Which excitation classes a density-matrix bound needs: singlet stannylene (SnH₂), (6e, 6o)

The model geometry, chosen for the singlet, is C2v, with these bond lengths in Å: each Sn–H 1.78. Angle: H1–Sn–H2 90°. H is the Coulomb Hamiltonian of 6 electrons in the 6 natural orbitals of a ¹A₁ CASSCF/def2-SVP (core potential on Sn) solution, with 9 inner orbitals (4 a₁, 1 a₂, 2 b₁, 2 b₂) kept full. This finite model is defined by its integrals in double precision, and its lower bounds say nothing about the continuum.

Orbitals (C2v labels; main atomic weights):
1 (a₁): σ(Sn–H); H 1s 46%, Sn 5s 39%
2 (b₂): σ(Sn–H); H 1s 60%, Sn 5p 39%
3 (a₁): on Sn; Sn 5s 46%, Sn 5p 45%
4 (b₁): Sn 5pπ
5 (b₂): σ*(Sn–H); Sn 5p 57%, H 1s 40%
6 (a₁): σ*(Sn–H); H 1s 45%, Sn 5p 38%

The determinant Φ with occupations |222000⟩ lies at −214.4663 hartree. E is H's lowest singlet eigenvalue, in millihartree (mEh) from there, and −E will be called the correlation energy. If operators are sorted by whether each index is filled or empty in Φ, which classes tighten the lower bound?

Energy bounds are rounded outwards (lower ones down, upper ones up). The gaps and percentages that follow come from the printed numbers.

⟨H⟩ is linear in the one- and two-electron density matrices (the moments), so its minimum under conditions that every state obeys is a lower bound, here certified in interval arithmetic. The minimizing moments are called the optimum. With annihilators a, occupations n = a†a and their total N, ⟨B†B⟩ ≥ 0 for any linear combination B of monomials aa (D), a†a† (Q) or a†a (G). For aaa (T1) or a†aa (T2), the three-electron terms cancel in ⟨B†B + BB†⟩ ≥ 0. The moments are spin-invariant, and obey the sum rules ⟨X(N − 6)⟩ = ⟨XS_z⟩ = 0 for X = 1 or a†a.

Full CI (56 ¹A₁ functions) gives a state Ψ with the leading weights |222000⟩ 0.938, |220200⟩ 0.027, |112011⟩ 0.0089, |202020⟩ 0.0062, |211011⟩ 0.0053, |202002⟩ 0.0039 and occupations 1.979, 1.964, 1.931, 0.060, 0.035, 0.031. Ψ proves E ≤ −49.6084 and is numerically exact, so a lower bound's gap to that is its own slack. DQG gives E ≥ −52.22 in 0.09 s, a gap of 2.6116 mEh, or 5.3% of the correlation energy.

Write o for an annihilator on the filled orbitals 1, 2 and 3, and v for one on the empty 4, 5 and 6. The column Φ has ⟨B†B⟩, or ⟨B†B + BB†⟩, in Φ for a monomial B on distinct spin orbitals. Moments are uncertified. Barring one class of monomials from the B of DQG gives:
class | monomials | Φ | E ≥ without it | factor on the gap
oo (D) | C(6,2) = 15 | 1 | −53.86 | ×1.63
ov (D) | 6×6 = 36 | 0 | −52.42 | ×1.08
vv (D) | C(6,2) = 15 | 0 | −54.03 | ×1.69
o†o† (Q) | C(6,2) = 15 | 0 | −56.74 | ×2.73
o†v† (Q) | 6×6 = 36 | 0 | −53.49 | ×1.49
v†v† (Q) | C(6,2) = 15 | 1 | −56.54 | ×2.65
o†o (G) | 6×6 = 36 | 0 | −58.70 | ×3.48
o†v (G) | 6×6 = 36 | 0 | −59.35 | ×3.73
v†o (G) | 6×6 = 36 | 1 | −57.68 | ×3.09
v†v (G) | 6×6 = 36 | 0 | −55.21 | ×2.14

Without vv, the optimum violates D, for example on orbitals 3 [on Sn], 4 [Sn 5pπ] and 5 [σ*(Sn–H)]. Take B₁ = a₃↓a₃↑, B₂ = a₄↓a₄↑ and B₃ = a₅↓a₅↑.
rounded mean of | Ψ | optimum
B₁†B₁ = n₃↑n₃↓ | 0.961 | 0.955
B₂†B₂ = n₄↑n₄↓ | 0.030 | 0.034
B₃†B₃ = n₅↑n₅↓ | 0.010 | 0.009
B₁†B₂ = a†₃↑a†₃↓a₄↓a₄↑ | −0.162 | −0.174
B₁†B₃ = a†₃↑a†₃↓a₅↓a₅↑ | −0.043 | −0.067
B₂†B₃ = a†₄↑a†₄↓a₅↓a₅↑ | 0.007 | −0.021
For B = B₁ + 3B₂ + 3B₃, the last column gives ⟨B†B⟩ = 0.955 + 9×0.034 + 9×0.009 − 6×0.174 − 6×0.067 − 18×0.021 = −0.482, against 0.217 in Ψ.

Without o†o†, the optimum violates Q, for example on orbitals 3 [on Sn], 4 [Sn 5pπ] and 5 [σ*(Sn–H)]. Take B₁ = a†₅↑a†₅↓, B₂ = a†₄↑a†₄↓ and B₃ = a†₃↑a†₃↓.
rounded mean of | Ψ | optimum
B₁†B₁ = (1−n₅↑)(1−n₅↓) = 1 − n₅↑ − n₅↓ + n₅↑n₅↓ | 0.975 | 0.975
B₂†B₂ = (1−n₄↑)(1−n₄↓) = 1 − n₄↑ − n₄↓ + n₄↑n₄↓ | 0.970 | 0.963
B₃†B₃ = (1−n₃↑)(1−n₃↓) = 1 − n₃↑ − n₃↓ + n₃↑n₃↓ | 0.030 | 0.033
B₁†B₂ = a₅↓a₅↑a†₄↑a†₄↓ = a†₄↑a†₄↓a₅↓a₅↑ | 0.007 | 0.021
B₁†B₃ = a₅↓a₅↑a†₃↑a†₃↓ = a†₃↑a†₃↓a₅↓a₅↑ | −0.043 | −0.089
B₂†B₃ = a₄↓a₄↑a†₃↑a†₃↓ = a†₃↑a†₃↓a₄↓a₄↑ | −0.162 | −0.173
For B = B₁ + 2B₂ + 10B₃, the last column gives ⟨B†B⟩ = 0.975 + 4×0.963 + 100×0.033 + 4×0.021 − 20×0.089 − 40×0.173 = −0.489, against 0.543 in Ψ.

Without o†v, the optimum violates G, for example on orbitals 2 [σ(Sn–H)], 3 [on Sn] and 5, 6 [σ*(Sn–H)]. Take B₁ = a†₆↑a₂↑, B₂ = a†₃↑a₅↑ and B₃ = a†₃↓a₅↓.
rounded mean of | Ψ | optimum
B₁†B₁ = n₂↑(1−n₆↑) = n₂↑ − n₂↑n₆↑ | 0.975 | 0.970
B₂†B₂ = (1−n₃↑)n₅↑ = n₅↑ − n₃↑n₅↑ | 0.004 | 0.014
B₃†B₃ = (1−n₃↓)n₅↓ = n₅↓ − n₃↓n₅↓ | 0.004 | 0.014
B₁†B₂ = a†₂↑a₆↑a†₃↑a₅↑ = −a†₂↑a†₃↑a₆↑a₅↑ | 0.004 | 0.103
B₁†B₃ = a†₂↑a₆↑a†₃↓a₅↓ = −a†₂↑a†₃↓a₆↑a₅↓ | 0.038 | 0.093
B₂†B₃ = a†₅↑a₃↑a†₃↓a₅↓ = −a†₃↓a†₅↑a₅↓a₃↑ | 0.000 | −0.002
For B = B₁ − 4B₂ − 4B₃, the last column gives ⟨B†B⟩ = 0.970 + 16×0.014 + 16×0.014 − 8×0.103 − 8×0.093 − 32×0.002 = −0.214, against 0.767 in Ψ.

Now add one three-index class to DQG. An eigenvalue is the least value of a condition's mean square over B with coefficients of norm 1, here at the DQG optimum (– if above −10⁻⁵).
class | monomials | Φ | eigenvalue | E ≥ | gap closed
ooo (T1) | C(6,3) = 20 | 1 | – | −52.22 | 0%
oov (T1) | C(6,2)×6 = 90 | 0 | −0.0033 | −51.500 | 28%
ovv (T1) | 6×C(6,2) = 90 | 0 | −0.0022 | −51.63 | 23%
vvv (T1) | C(6,3) = 20 | 1 | – | −52.22 | 0%
o†oo (T2) | 6×C(6,2) = 90 | 0 | −0.0013 | −52.11 | 4.2%
o†ov (T2) | 6×6×6 = 216 | 0 | −0.0025 | −51.79 | 16%
o†vv (T2) | 6×C(6,2) = 90 | 1 | – | −52.22 | 0%
v†oo (T2) | 6×C(6,2) = 90 | 1 | – | −52.22 | 0%
v†ov (T2) | 6×6×6 = 216 | 0 | −0.0032 | −51.442 | 30%
v†vv (T2) | 6×C(6,2) = 90 | 0 | −0.0013 | −52.11 | 4.2%

Within v†ov, the DQG optimum violates T2, for example on orbitals 1 [σ(Sn–H)] and 5, 6 [σ*(Sn–H)]. Take B₁ = a†₆↓a₅↑a₁↓ and B₂ = a†₅↓a₆↑a₁↓ (braces are anticommutators).
rounded mean of | Ψ | DQG
{B₁†, B₁} = n₁↓n₅↑(1−n₆↓) + (1−n₁↓)(1−n₅↑)n₆↓ = n₆↓ + n₁↓n₅↑ − n₁↓n₆↓ − n₅↑n₆↓ | 0.0115 | 0.0145
{B₂†, B₂} = n₁↓(1−n₅↓)n₆↑ + (1−n₁↓)n₅↓(1−n₆↑) | 0.0065 | 0.0017
{B₁†, B₂} = −[n₁↓ + (1−n₁↓)]a†₅↑a†₅↓a₆↓a₆↑ = −a†₅↑a†₅↓a₆↓a₆↑ | −0.0084 | −0.0080
In the last column the cross term's size exceeds the Cauchy–Schwarz limit √(0.0145×0.0017) = 0.0050. For B = B₁ + 2B₂, ⟨B†B + BB†⟩ = 0.0145 + 4×0.0017 − 4×0.0080 = −0.0107, against 0.0039 in Ψ. Alone, this 2×2 block gives E ≥ −51.94, closing 11% of the gap.

Two classes in the same B also bring their cross terms. The best six of the 21 pairs within T1 or T2:
pair | their separate shares | E ≥ | gap closed
o†ov with v†ov | 16% and 30% | −50.720 | 57%
oov with vvv | 28% and 0% | −50.887 | 51%
ovv with ooo | 23% and 0% | −50.895 | 51%
oov with ovv | 28% and 23% | −50.896 | 51%
o†vv with v†ov | 0% and 30% | −51.029 | 46%
o†oo with v†ov | 4.2% and 30% | −51.104 | 43%

Across o†ov and v†ov, the DQG optimum violates T2, for example on orbitals 2 [σ(Sn–H)], 3 [on Sn] and 5, 6 [σ*(Sn–H)]. Take B₁ = a†₅↓a₅↑a₂↑, B₂ = a†₃↓a₆↑a₂↑, B₃ = a†₆↓a₅↑a₃↑ and B₄ = a†₃↓a₅↑a₃↑, with {B₂†, B₃} = 0.
rounded mean of | Ψ | DQG
{B₁†, B₁} = n₂↑n₅↑(1−n₅↓) + (1−n₂↑)(1−n₅↑)n₅↓ = n₅↓ + n₂↑n₅↑ − n₂↑n₅↓ − n₅↑n₅↓ | 0.00788 | 0.00673
{B₂†, B₂} = n₂↑(1−n₃↓)n₆↑ + (1−n₂↑)n₃↓(1−n₆↑) | 0.00948 | 0.00401
{B₃†, B₃} = n₃↑n₅↑(1−n₆↓) + (1−n₃↑)(1−n₅↑)n₆↓ | 0.00875 | 0.00327
{B₄†, B₄} = n₃↑(1−n₃↓)n₅↑ + (1−n₃↑)n₃↓(1−n₅↑) | 0.00452 | 0.00312
{B₁†, B₂} = −[n₂↑ + (1−n₂↑)]a†₃↓a†₅↑a₆↑a₅↓ = −a†₃↓a†₅↑a₆↑a₅↓ | 0.00013 | 0.00138
{B₁†, B₃} = −[n₅↑ + (1−n₅↑)]a†₂↑a†₆↓a₅↓a₃↑ = −a†₂↑a†₆↓a₅↓a₃↑ | −0.00504 | −0.00433
{B₁†, B₄} = −[n₅↑ + (1−n₅↑)]a†₂↑a†₃↓a₅↓a₃↑ = −a†₂↑a†₃↓a₅↓a₃↑ | 0.00006 | 0.00120
{B₂†, B₄} = [(1−n₃↓) + n₃↓]a†₂↑a†₆↑a₅↑a₃↑ = a†₂↑a†₆↑a₅↑a₃↑ | 0.00459 | 0.00325
{B₃†, B₄} = −[n₃↑n₅↑ − (1−n₃↑)(1−n₅↑)]a†₃↓a₆↓ = (1 − n₃↑ − n₅↑)a†₃↓a₆↓ | −0.00002 | −0.00167
For B = B₁ − 2B₂ + 2B₃ + 2B₄, the last column gives ⟨B†B + BB†⟩ = 0.00673 + 4×0.00401 + 4×0.00327 + 4×0.00312 − 4×0.00138 − 4×0.00433 + 4×0.00120 − 8×0.00325 − 8×0.00167 = −0.00907, against 0.04156 in Ψ. Alone, this 4×4 block gains next to nothing.

Across oov and vvv, the DQG optimum violates T1, for example on orbitals 2 [σ(Sn–H)], 3 [on Sn], 4 [Sn 5pπ] and 5 [σ*(Sn–H)]. Take B₁ = a₅↑a₄↓a₄↑, B₂ = a₅↑a₃↓a₃↑ and B₃ = a₅↑a₂↓a₂↑.
rounded mean of | Ψ | DQG
{B₁†, B₁} = n₄↑n₄↓n₅↑ + (1−n₄↑)(1−n₄↓)(1−n₅↑) = 1 − n₄↑ − n₄↓ − n₅↑ + n₄↑n₄↓ + n₄↑n₅↑ + n₄↓n₅↑ | 0.9533 | 0.9552
{B₂†, B₂} = n₃↑n₃↓n₅↑ + (1−n₃↑)(1−n₃↓)(1−n₅↑) | 0.0392 | 0.0337
{B₃†, B₃} = n₂↑n₂↓n₅↑ + (1−n₂↑)(1−n₂↓)(1−n₅↑) | 0.0076 | 0.0051
{B₁†, B₂} = [n₅↑ + (1−n₅↑)]a†₄↑a†₄↓a₃↓a₃↑ = a†₄↑a†₄↓a₃↓a₃↑ | −0.1619 | −0.1677
{B₁†, B₃} = [n₅↑ + (1−n₅↑)]a†₄↑a†₄↓a₂↓a₂↑ = a†₄↑a†₄↓a₂↓a₂↑ | −0.0023 | 0.0069
{B₂†, B₃} = [n₅↑ + (1−n₅↑)]a†₃↑a†₃↓a₂↓a₂↑ = a†₃↑a†₃↓a₂↓a₂↑ | 0.0051 | 0.0059
For B = B₁ + 5B₂ − 5B₃, the last column gives ⟨B†B + BB†⟩ = 0.9552 + 25×0.0337 + 25×0.0051 − 10×0.1677 − 10×0.0069 − 50×0.0059 = −0.1158, against 0.2723 in Ψ. Alone, this 3×3 block gives E ≥ −52.19, closing 1.1% of the gap.

From the best pair, classes are added according to the eigenvalue that they expose at the last optimum.
added | eigenvalue | spin-adapted operators | E ≥ | gap over −E | DQG gap closed | seconds
o†ov, v†ov | −0.0044 | 162 | −50.720 | 2.2% | 57% | 0.2
o†vv | −0.0021 | 198 | −50.310 | 1.4% | 73% | 0.2
o†oo | −0.0014 | 234 | −49.7561 | 0.30% | 94% | 0.3
v†oo | −0.00008 | 270 | −49.7006 | 0.19% | 96% | 0.4
v†vv | −0.00011 | 306 | −49.6202 | 0.024% | 99.5% | 0.4
ooo, oov, ovv, vvv | not calculated | 396 | −49.6202 | 0.024% | 99.5% | 0.6

With 41% of the operators, o†ov and v†ov bring 58% of what all of T1 and T2 bring.